Ising model on the stuffed kagome lattice, with J₁, J₁′, J₂′ and h

The infinite stuffed kagome lattice consists of the integer points (x, y), of type A where x and y are both even and B elsewhere, with metric R² = x² + xy + y². Each site has a spin σ = ±1, and H = Σ J σᵢσⱼ − Σ h σᵢ, counting each pair once, with couplings labelled by symmetry class.

class | R² | example | pairs per site
1 | 1 | (0,0) to (1,0), A–B | 3/2
1′ | 1 | (1,0) to (0,1), B–B | 3/2
2′ | 3 | (−1,0) to (0,1), B–B | 3/2

Bound the ground-state energy per site, E₀, for (J₁, J₁′, J₂′, h) = (5, 5, −2, 1), (−10, 9, −5, 9), (−10, −4, 10, 11), (−6, 3, 2, 1), (4, 3, 1, 1) and (6, −1, 6, 1).

With spatial averages M = ⟨σ⟩ and C = ⟨σᵢσⱼ⟩, the energy per site is E = (3/2)J₁C₁ + (3/2)J₁′C₁′ + (3/2)J₂′C₂′ − (1/4)hM_A − (3/4)hM_B. An inequality that holds in every state of a small cluster can be averaged over all the cluster's symmetry images. That makes it a linear constraint on these moments in any configuration, periodic or not. Below, a, b, c, … are the values on a cluster's sites, in order, and brackets give the classes of their pairs. Each step adds a constraint that the last optimum violates, and minimizes E again. The steps were picked from a wider search, with the final certificate known.

For (5, 5, −2, 1), E = −(1/4)M_A − (3/4)M_B + (15/2)C₁ + (15/2)C₁′ − 3C₂′. Term by term, E ≥ −19 at the moments (M_A, M_B, C₁, C₁′, C₂′) = (1, 1, −1, −1, 1).
On the pair a (1,0), b (0,1) [types BB; in class 1′], L₁ = ⟨(1−a)(1−b)⟩ = 1 − 2M_B + C₁′ ≥ 0. It was −2 at the last optimum; now linear programming gives E ≥ −73/4 at (1, 0, −1, −1, 1).
On (0,0), (1,0) [types AB; in class 1], L₂ = ⟨(1−a)(1−b)⟩ = 1 − M_A − M_B + C₁ ≥ 0. It was −1; now E ≥ −18 at (0, 0, −1, −1, 1).
On the equilateral triangle a (0,0), b (1,0), c (0,1) [types ABB; ab, ac in class 1; bc in 1′], ⟨(a+b+c)²⟩ = 3 + 4C₁ + 2C₁′ ≥ 1, as the sum is odd, so L₃ = 1 + 2C₁ + C₁′ ≥ 0. It was −2; now E ≥ −43/4 at (1, 0, 0, −1, 1).
On (1,0), (0,1), (1,1) [types BBB; all pairs in class 1′], (a+b+c)² ≥ 1 gives L₄ = 1 + 3C₁′ ≥ 0. It was −2; now E ≥ −25/3 at (1/3, 1/3, −1/3, −1/3, 1).
The certificate is E + 25/3 = (1/4)L₁ + (1/4)L₂ + (29/8)L₃ + (29/24)L₄ + 3(1 − C₂′), in which no term is negative. From above, a search of periodic cells suggests σ = −1 only where x − y ≡ 0 mod 3 (12-site √3×√3 cell). Per cell 12 of 18, 12 of 18 and 0 of 18 pairs are antiparallel, which matches the optimum, so E₀ = −25/3.
Relative to the ordering energy (a uniformly random configuration’s energy minus this one’s), 25/3, the gap went 128%, 119%, 116%, 29%, 0, and dropping one constraint reopens it to 4.0% (L₁), 2.0% (L₂), 58% (L₃) or 29% (L₄). For general couplings the multipliers are h/4 on L₁, h/4 on L₂, (6J₁ − h)/8 on L₃, (12J₁′ − 6J₁ − h)/24 on L₄ and −3J₂′/2 on (1 − C₂′). Varying h alone, the proof holds for 0 ≤ h ≤ 30. Above 30 the structure is beaten by σ = +1 everywhere, with moments (1, 1, 1, 1, 1).

For (−10, 9, −5, 9), E = −(9/4)M_A − (27/4)M_B − 15C₁ + (27/2)C₁′ − (15/2)C₂′. With L₁ to L₄, E ≥ −63/2 at (1, 1/3, 1, −1/3, 1).
On the sites of L₂, L₅ = ⟨(1−a)(1+b)⟩ = 1 − M_A + M_B − C₁ ≥ 0. It was −2/3; now E ≥ −30 at (1/3, 1/3, 1, −1/3, 1).
On the sites of L₃, (b+c−a)² ≥ 1 gives L₆ = 1 − 2C₁ + C₁′ ≥ 0. It was −4/3; now E ≥ −43/2 at (1, 1/3, 1/3, −1/3, 1).
The certificate is E + 43/2 = (27/8)L₁ + (7/8)L₄ + (15/2)L₆ + (9/4)(1 − M_A) + (15/2)(1 − C₂′). Take σ = −1 only at (0,1), (3,1), (1,2), with periods (2,2), (−2,4) (12-site √3×√3 cell). Per cell 6 of 18, 12 of 18 and 0 of 18 pairs are antiparallel, which matches the optimum, so E₀ = −43/2.
Relative to the ordering energy, 43/2, the gap went 47%, 40%, 0, and dropping one constraint reopens it to 14% (L₁), 8.1% (L₄) or 40% (L₆). The simpler choice of σ = +1 everywhere has moments (1, 1, 1, 1, 1), so the certificate's nonzero term is L₄ = 4, and it lies (7/8)·4 = 7/2 above the lower bound.

For (−10, −4, 10, 11), E = −(11/4)M_A − (33/4)M_B − 15C₁ − 6C₁′ + 15C₂′. With L₁ to L₆, E ≥ −47 at (1, 1, 1, 1, −1).
On (−1,0), (0,1) [types BB; in class 2′], L₇ = ⟨(1−a)(1−b)⟩ = 1 − 2M_B + C₂′ ≥ 0. It was −2; now E ≥ −36 at (0, 0, 1, 1, −1).
On (−1,0), (0,0), (0,1) [types BAB; ab, bc in 1; ac in 2′], (a−b+c)² ≥ 1 gives L₈ = 1 − 2C₁ + C₂′ ≥ 0. It was −2; now E ≥ −95/4 at (1, 0, 0, 1, −1).
On (1,0), (−1,1), (0,1) [types BBB; ac, bc in 1′; ab in 2′], (a+b−c)² ≥ 1 gives L₉ = 1 − 2C₁′ + C₂′ ≥ 0. It was −2; now E ≥ −71/4 at (1, 0, 0, 0, −1).
On (1,−1), (−1,0), (0,1) [types BBB; all pairs in class 2′], (a+b+c)² ≥ 1 gives L₁₀ = 1 + 3C₂′ ≥ 0. It was −2; now E ≥ −35/2 at (1, 1/3, 1/3, 1/3, −1/3).
The certificate is E + 35/2 = (33/8)L₇ + (15/2)L₈ + 3L₉ + (1/8)L₁₀ + (11/4)(1 − M_A). Take σ = −1 only where y ≡ 1 mod 4 (8-site cell). Per cell 4 of 12, 4 of 12 and 8 of 12 pairs are antiparallel, which matches the optimum, so E₀ = −35/2.
Relative to the ordering energy, 35/2, the gap went 169%, 106%, 36%, 1.4%, 0, and dropping one constraint reopens it to 10% (L₇), 23% (L₈), 23% (L₉) or 1.4% (L₁₀). As C₁ = 1/3 − (1/2)L₈ + (1/6)L₁₀, any configuration within ε of E₀ has 1/3 − (1/15)ε ≤ C₁ ≤ 1/3 + (4/3)ε.

For (−6, 3, 2, 1), E = −(1/4)M_A − (3/4)M_B − 9C₁ + (9/2)C₁′ + 3C₂′. With L₁ to L₁₀, E ≥ −6 at (1, 1/3, 1/3, −1/3, −1/3).
The certificate is E + 6 = (3/8)L₁ + (7/8)L₄ + (3/2)L₆ + 3L₈ + (1/4)(1 − M_A). Take σ = −1 only at (1,1), with periods (2,0), (0,2) (4-site cell). Per cell 2 of 6, 4 of 6 and 4 of 6 pairs are antiparallel, which matches the optimum, so E₀ = −6.
Relative to the ordering energy, 6, dropping one constraint reopens the gap to 31% (L₆). Dropping just L₁, L₄ or L₈ costs nothing. For general couplings the multipliers are 3h/8 on L₁, (2J₁ + 4J₁′ + 4J₂′ − h)/8 on L₄, (−3J₁ − 6J₂′)/4 on L₆, 3J₂′/2 on L₈ and h/4 on (1 − M_A). Varying h alone, the proof holds for 0 ≤ h ≤ 8. Above 8 the structure is beaten by σ = +1 everywhere, with moments (1, 1, 1, 1, 1).

For (4, 3, 1, 1), E = −(1/4)M_A − (3/4)M_B + 6C₁ + (9/2)C₁′ + (3/2)C₂′. With L₁ to L₁₀, E ≥ −13/3 at (1/3, 1/3, −1/3, −1/3, −1/3).
On the rhombus a (0,0), b (1,0), c (−1,1), d (0,1) [types ABBB; ab, ac, ad in 1; bd, cd in 1′; bc in 2′], ⟨(a+b+c+d−1)²⟩ = 5 − 2M_A − 6M_B + 6C₁ + 4C₁′ + 2C₂′ ≥ 1, so L₁₁ = 2 − M_A − 3M_B + 3C₁ + 2C₁′ + C₂′ ≥ 0. It was −4/3; now E ≥ −4 at (1, −1/3, −1/3, −1/3, −1/3).
The certificate is E + 4 = (21/8)L₃ + (11/24)L₄ + (5/12)L₁₀ + (1/4)L₁₁. Take σ = −1 only where x ≡ 1 mod 2 (4-site cell). Per cell 4 of 6, 4 of 6 and 4 of 6 pairs are antiparallel, which matches the optimum, so E₀ = −4.
Relative to the ordering energy, 4, the gap went 8.3%, 0, and dropping one constraint reopens it to 88% (L₃), 23% (L₄), 21% (L₁₀) or 8.3% (L₁₁). For general couplings the multipliers are (6J₁ − 3h)/8 on L₃, (12J₁′ − 6J₁ − h)/24 on L₄, (6J₂′ − h)/12 on L₁₀, h/4 on L₁₁ and 0 on (1 − M_A). Varying h alone, the proof holds for 0 ≤ h ≤ 6. Above 6 the structure is beaten by σ = −1 only where x − y ≡ 0 mod 3 (12-site √3×√3 cell), with moments (1/3, 1/3, −1/3, −1/3, 1).

For (6, −1, 6, 1), E = −(1/4)M_A − (3/4)M_B + 9C₁ − (3/2)C₁′ + 9C₂′. With L₁ to L₁₁, E ≥ −115/12 at (1/3, 0, −2/3, 1/3, −1/3).
On the sites of L₈, (a+b+c)² ≥ 1 gives L₁₂ = 1 + 2C₁ + C₂′ ≥ 0. It was −2/3; now E ≥ −41/6 at (1/3, 1/3, −1/3, 1/3, −1/3).
On the centred triangle a (1,−1), b (−1,0), c (0,0), d (0,1) [types BBAB; ac, bc, cd in 1; ab, ad, bd in 2′], ⟨(a+b+c+d−1)²⟩ = 5 − 2M_A − 6M_B + 6C₁ + 6C₂′ ≥ 1, so L₁₃ = 2 − M_A − 3M_B + 3C₁ + 3C₂′ ≥ 0. It was −4/3; now E ≥ −13/2 at (1, −1/3, −1/3, 1/3, −1/3).
The certificate is E + 13/2 = (3/4)L₉ + (9/8)L₁₀ + (33/8)L₁₂ + (1/4)L₁₃. Take σ = −1 only at (1,0), (0,1), (1,1), (1,2), with periods (2,0), (−2,4) (8-site cell). Per cell 8 of 12, 4 of 12 and 8 of 12 pairs are antiparallel, which matches the optimum, so E₀ = −13/2.
Relative to the ordering energy, 13/2, the gap went 47%, 5.1%, 0, and dropping one constraint reopens it to 15% (L₉), 35% (L₁₀), 42% (L₁₂) or 5.1% (L₁₃). The simpler choice of σ = −1 only where x ≡ 1 mod 2 (4-site cell) has moments (1, −1/3, −1/3, −1/3, −1/3), so the certificate's nonzero term is L₉ = 4/3, and it lies (3/4)·(4/3) = 1 above the lower bound.

The searches whose results were kept took 0.4 s.